Particular solutions in a notched pentagon

The vertices are A(0, 0), B(2, 0), C(4, 3), D(1, 2) and E(0, 3), anticlockwise. Enclose the lowest eigenvalues of the continuum −∇² with hard walls.

Bounds are rounded outwards (lower ones down, upper ones up), and the relative error ε is rounded up.

In polar coordinates about a corner, with θ = 0 on the next side and continuous across the polygon, write [ν] = J_ν(1.89r) sin νθ. If ν is a multiple of 180°/angle, this vanishes on both adjacent sides. The sum u of the terms below solves −∇²u = 1.89²u exactly, and is fitted to be small on the walls. Every fit starts from an accurate finite-element estimate of the level.

corner | angle | terms | r, θ at (1.4, 1) | value there
A | 90° | 0.05[2] + 0.12[4] | 1.720, 35.5° | 0.035
B | 123.69° | 2.26[1.455] − 1.12[2.911] + 0.45[4.366] | 1.166, 64.7° | 1.194
C | 37.87° | −3.07[4.752] | 3.280, 19.1° | −1.165
D | 243.43° | 1.24[0.739] − 1.03[1.479] + 0.02[2.218] + 2.28[2.958] + 1.45[3.697] | 1.077, 156.8° | 1.292
E | 45° | −1.55[4] | 2.441, 35.0° | −0.360

side | u at its midpoint, corner by corner | proved bound on its size along the side
AB | −0.2878 + 0.8268 − 0.5364 = 0.0026 | 0.017
BC | 0.0235 − 0.4839 + 0.4550 = −0.0054 | 0.013
CD | −0.0157 − 0.4008 + 0.4176 = 0.0011 | 0.0078
DE | −0.0302 − 0.8028 + 0.8266 = −0.0064 | 0.016
EA | 0.282 − 0.055 − 0.243 = −0.016 | 0.027

On the disc of radius 1 about (1.4, 1), the angular mean of u is 0.996 J₀(1.89r), whose square integrates to 0.996²π×1²(J₀² + J₁²), with J₀ = 0.288 and J₁ = 0.581 at the rim. So ‖u‖ ≥ 1.14. Then ε = (wall maximum)√area/‖u‖ ≤ 0.027√7/1.14 ≤ 0.063, and Moler–Payne puts a level between 1.89²/(1 ± ε), in [3.36, 3.82]. It is λ₁, since finite elements prove λ₂ ≥ 6.92. Longer sums, with the wavenumber refitted, give:

terms | relative error ε | lower | upper | time
16 | 0.056 | 3.38 | 3.80 | 0.2 s
24 | 0.0038 | 3.558 | 3.586 | 0.2 s
32 | 0.00038 | 3.5702 | 3.5731 | 0.3 s
40 | 7.7×10⁻⁵ | 3.57136 | 3.57192 | 0.3 s
48 | 1.3×10⁻⁵ | 3.571596 | 3.571690 | 0.4 s

With one corner left out and all 32 terms placed at the others, ε is 0.35 without D (ν = 0.739), 0.023 without B (ν = 1.455), 0.00038 without C (ν = 4.752), 0.00035 without E (ν = 4) and 0.00033 without A (ν = 2).

Higher levels are enclosed in the same way, and numbered by finite-element bounds on their neighbours.

level | the one before ≤ | the next ≥ | ε, 48 terms | enclosure
2 | 3.58 | 9.81 | 1.2×10⁻⁵ | 6.97583 to 6.97601
3 | 6.98 | 11.3 | 3.9×10⁻⁵ | 9.92988 to 9.93066
4 | 9.94 | 14.9 | 7.4×10⁻⁵ | 11.5238 to 11.5256